Ising sawtooth chain, with J₁, J₂, J₃, J₄, J₅ and h

Each cell of an infinite sawtooth chain has spins a and b, each ±1. A prime marks a spin of the previous cell, and a double prime one of the cell before that. The energy is the sum over cells of w = J₁aa′ + J₂(ab + ab′) + J₃aa″ + J₄aa′b′ + J₅(ba′ + ab″) − h(a + b). Bound the least energy per cell, E₀, over all sequences, for (J₁, J₂, J₃, J₄, J₅, h) = (−1, −2, 2, 2, 1, 4), (1, 4, 2, 3, −2, 4) and (1, 2, −1, 2, −1, 5).

Write a cell (a, b) as U = ++, X = +−, Y = −+ or D = −−. A sequence is a walk v → v′ on 16 states, the last two cells, and w(x) is the cost of appending x. For any function u, u(v′) − u(v) telescopes, so E₀ ≥ min [w + u(v′) − u(v)] over all steps. Any cycle's mean cost is an upper bound, and the best u reaches the minimum mean cycle.

For (−1, −2, 2, 2, 1, 4), no step is cheaper than appending U to DY, so E₀ ≥ 1 − 4 − 2 − 2 − 2 − 8 = −17. Let fₖ(v) = min [w + fₖ₋₁(v′)], with f₀ = 0, be the least cost of k steps from v.

v | w(U) | w(X) | w(Y) | w(D) | f₁ | f₂ | f₃ | f₄
UU | −7 | 3 | 1 | 3 | −7 | −14 | −21 | −32
UX | −7 | 3 | 1 | 3 | −7 | −16 | −23 | −30
UY | −11 | 3 | 1 | 7 | −11 | −22 | −29 | −36
UD | −3 | 11 | −7 | −1 | −7 | −24 | −35 | −42
XU | −9 | 1 | 3 | 5 | −9 | −16 | −23 | −30
XX | −9 | 1 | 3 | 5 | −9 | −18 | −25 | −32
XY | −13 | 1 | 3 | 9 | −13 | −24 | −31 | −38
XD | −5 | 9 | −5 | 1 | −5 | −22 | −33 | −40
YU | −11 | −1 | 5 | 7 | −11 | −18 | −25 | −32
YX | −11 | −1 | 5 | 7 | −11 | −20 | −27 | −34
YY | −15 | −1 | 5 | 11 | −15 | −26 | −33 | −40
YD | −7 | 7 | −3 | 3 | −7 | −20 | −31 | −38
DU | −13 | −3 | 7 | 9 | −13 | −20 | −27 | −34
DX | −13 | −3 | 7 | 9 | −13 | −22 | −29 | −36
DY | −17 | −3 | 7 | 13 | −17 | −28 | −35 | −42
DD | −9 | 5 | −1 | 5 | −9 | −22 | −29 | −36

Cutting the walk into free pieces of k steps gives E₀ ≥ min fₖ/k = −17, −14, −35/3, −21/2. Karp's algorithm finds the cycle (UUDY), which gives E₀ ≤ −8, leaving gaps of 53%, 35%, 22%, 15%. Gaps are relative to the full range of the energy per cell, from the minimum to the maximum mean cycle, 17. Take u = min [fₖ + 8k] over k = 0 to 4. Then no excess Δ = w + u(v′) − u(v) + 8 is negative:

v | u | Δ(U) | Δ(X) | Δ(Y) | Δ(D)
UU | 0 | 1 | 11 | 3 | 0
UX | 0 | 0 | 9 | 1 | 2
UY | −6 | 0 | 13 | 5 | 14
UD | −11 | 11 | 24 | 0 | 12
XU | −1 | 0 | 10 | 6 | 3
XX | −2 | 0 | 9 | 5 | 6
XY | −8 | 0 | 13 | 9 | 18
XD | −9 | 7 | 20 | 0 | 12
YU | −3 | 0 | 10 | 10 | 7
YX | −4 | 0 | 9 | 9 | 10
YY | −10 | 0 | 13 | 13 | 22
YD | −7 | 3 | 16 | 0 | 12
DU | −5 | 0 | 10 | 14 | 11
DX | −6 | 0 | 9 | 13 | 14
DY | −12 | 0 | 13 | 17 | 26
DD | −6 | 0 | 13 | 1 | 13

Δ vanishes along DY → YU → UU → UD → DY, which repeats (UUDY), so E₀ = (2J₂ − 2J₃ − J₄ − 2J₅ − h)/2 = −8. No other cycle ties. A cheapest fault, …(UUDY) UUUDY (UUDY)…, pays 1 on UU → UU. Now vary J₂ alone. As E₀ is concave, certificates at the crossings and limits (not shown) prove the whole table.

a ground state | E₀ | range
(U) | 2J₂ − 3 | J₂ ≤ −3
(UUDY) | J₂ − 6 | −3 ≤ J₂ ≤ 0
(UUYY) | −6 | 0 ≤ J₂ ≤ 3/2
(X) | −3 − 2J₂ | J₂ ≥ 3/2

For (1, 4, 2, 3, −2, 4), no step is cheaper than appending Y to XU, so E₀ ≥ −1 − 8 − 2 − 3 − 4 = −18.

v | w(U) | w(X) | w(Y) | w(D) | f₁ | f₂ | f₃ | f₄
UU | 2 | 6 | −14 | 6 | −14 | −20 | −36 | −54
UX | −12 | −8 | 0 | 20 | −12 | −30 | −36 | −52
UY | −2 | −6 | −2 | 10 | −6 | −22 | −40 | −46
UD | −4 | −8 | 0 | 12 | −8 | −20 | −38 | −44
XU | 6 | 10 | −18 | 2 | −18 | −24 | −40 | −58
XX | −8 | −4 | −4 | 16 | −8 | −26 | −32 | −48
XY | 2 | −2 | −6 | 6 | −6 | −18 | −36 | −50
XD | 0 | −4 | −4 | 8 | −4 | −16 | −34 | −44
YU | −2 | 2 | −10 | 10 | −10 | −16 | −32 | −50
YX | −16 | −12 | 4 | 24 | −16 | −34 | −40 | −56
YY | −6 | −10 | 2 | 14 | −10 | −26 | −44 | −50
YD | −8 | −12 | 4 | 16 | −12 | −24 | −42 | −48
DU | 2 | 6 | −14 | 6 | −14 | −20 | −36 | −54
DX | −12 | −8 | 0 | 20 | −12 | −30 | −36 | −52
DY | −2 | −6 | −2 | 10 | −6 | −22 | −40 | −46
DD | −4 | −8 | 0 | 12 | −8 | −20 | −38 | −44

So E₀ ≥ min fₖ/k = −18, −17, −44/3, −29/2. Karp's algorithm finds the cycle (UYX), which gives E₀ ≤ −40/3, leaving gaps of 18%, 14%, 5.3%, 4.6%. Gaps are relative to the full range, 76/3. Take u = min [fₖ + (40/3)k] over k = 0 to 4. Then no excess Δ = w + u(v′) − u(v) + 40/3 is negative:

v | u | Δ(U) | Δ(X) | Δ(Y) | Δ(D)
UU | −2/3 | 46/3 | 50/3 | 0 | 20
UX | −10/3 | 0 | 26/3 | 50/3 | 110/3
UY | 0 | 34/3 | 0 | 22/3 | 64/3
UD | 0 | 26/3 | 2 | 40/3 | 76/3
XU | −14/3 | 70/3 | 74/3 | 0 | 20
XX | 0 | 2/3 | 28/3 | 28/3 | 88/3
XY | 0 | 46/3 | 4 | 10/3 | 52/3
XD | 0 | 38/3 | 6 | 28/3 | 64/3
YU | 0 | 32/3 | 12 | 10/3 | 70/3
YX | −22/3 | 0 | 26/3 | 74/3 | 134/3
YY | −4 | 34/3 | 0 | 46/3 | 88/3
YD | −2 | 20/3 | 0 | 58/3 | 94/3
DU | −2/3 | 46/3 | 50/3 | 0 | 20
DX | −10/3 | 0 | 26/3 | 50/3 | 110/3
DY | 0 | 34/3 | 0 | 22/3 | 64/3
DD | 0 | 26/3 | 2 | 40/3 | 76/3

Δ vanishes along YX → XU → UY → YX, which repeats (UYX), so E₀ = (6J₅ − J₁ − 2J₂ − J₃ − 3J₄ − 2h)/3 = −40/3. No other cycle ties. A cheapest fault, …(UYX) UYYX (UYX)…, pays 22/3 on UY → YY. Now vary J₂ alone.

a ground state | E₀ | range
(U) | 2J₂ − 6 | J₂ ≤ −2
(UUY) | (2J₂ − 26)/3 | −2 ≤ J₂ ≤ −3/2
(UYX) | (−32 − 2J₂)/3 | −3/2 ≤ J₂ ≤ 19/2
(UYYX) | (−15 − 2J₂)/2 | 19/2 ≤ J₂ ≤ 23/2
(X) | 4 − 2J₂ | J₂ ≥ 23/2

For (1, 2, −1, 2, −1, 5), no step is cheaper than appending U to UX, so E₀ ≥ 1 − 1 − 2 − 2 − 10 = −14.

v | w(U) | w(X) | w(Y) | w(D) | f₁ | f₂ | f₃ | f₄
UU | −6 | 2 | −6 | 10 | −6 | −16 | −24 | −34
UX | −14 | −6 | 2 | 18 | −14 | −22 | −32 | −40
UY | −10 | −6 | 2 | 14 | −10 | −18 | −28 | −36
UD | −10 | −6 | 2 | 14 | −10 | −20 | −30 | −38
XU | −4 | 4 | −8 | 8 | −8 | −18 | −26 | −36
XX | −12 | −4 | 0 | 16 | −12 | −20 | −30 | −38
XY | −8 | −4 | 0 | 12 | −8 | −16 | −26 | −34
XD | −8 | −4 | 0 | 12 | −8 | −18 | −28 | −36
YU | −4 | 4 | −8 | 8 | −8 | −18 | −26 | −36
YX | −12 | −4 | 0 | 16 | −12 | −20 | −30 | −38
YY | −8 | −4 | 0 | 12 | −8 | −16 | −26 | −34
YD | −8 | −4 | 0 | 12 | −8 | −18 | −28 | −36
DU | −2 | 6 | −10 | 6 | −10 | −20 | −28 | −38
DX | −10 | −2 | −2 | 14 | −10 | −18 | −28 | −36
DY | −6 | −2 | −2 | 10 | −6 | −14 | −24 | −32
DD | −6 | −2 | −2 | 10 | −6 | −16 | −26 | −34

So E₀ ≥ min fₖ/k = −14, −11, −32/3, −10. Karp's algorithm finds the cycle (UY), which gives E₀ ≤ −9, leaving gaps of 26%, 11%, 8.8%, 5.3%. Gaps are relative to the full range, 19. Take u = min [fₖ + 9k] over k = 0 to 4. Then no excess Δ = w + u(v′) − u(v) + 9 is negative:

v | u | Δ(U) | Δ(X) | Δ(Y) | Δ(D)
UU | 0 | 3 | 6 | 2 | 16
UX | −5 | 0 | 5 | 16 | 31
UY | −1 | 0 | 1 | 12 | 23
UD | −3 | 0 | 5 | 14 | 26
XU | 0 | 5 | 8 | 0 | 14
XX | −3 | 0 | 5 | 12 | 27
XY | 0 | 1 | 2 | 9 | 20
XD | −1 | 0 | 5 | 10 | 22
YU | 0 | 5 | 8 | 0 | 14
YX | −3 | 0 | 5 | 12 | 27
YY | 0 | 1 | 2 | 9 | 20
YD | −1 | 0 | 5 | 10 | 22
DU | −2 | 9 | 12 | 0 | 14
DX | −1 | 0 | 5 | 8 | 23
DY | 0 | 3 | 4 | 7 | 18
DD | 0 | 1 | 6 | 7 | 19

Δ vanishes along UY → YU → UY, which repeats (UY), so E₀ = J₃ − J₁ − J₄ − h = −9. No other cycle ties. A cheapest fault, …(UY) XUY (UY)…, pays 1 on UY → YX. Now vary h ≥ 0 alone.

a ground state | E₀ | range
(UYX) | (−16 − 2h)/3 | 0 ≤ h ≤ 4
(UY) | −4 − h | 4 ≤ h ≤ 8
(U) | 4 − 2h | h ≥ 8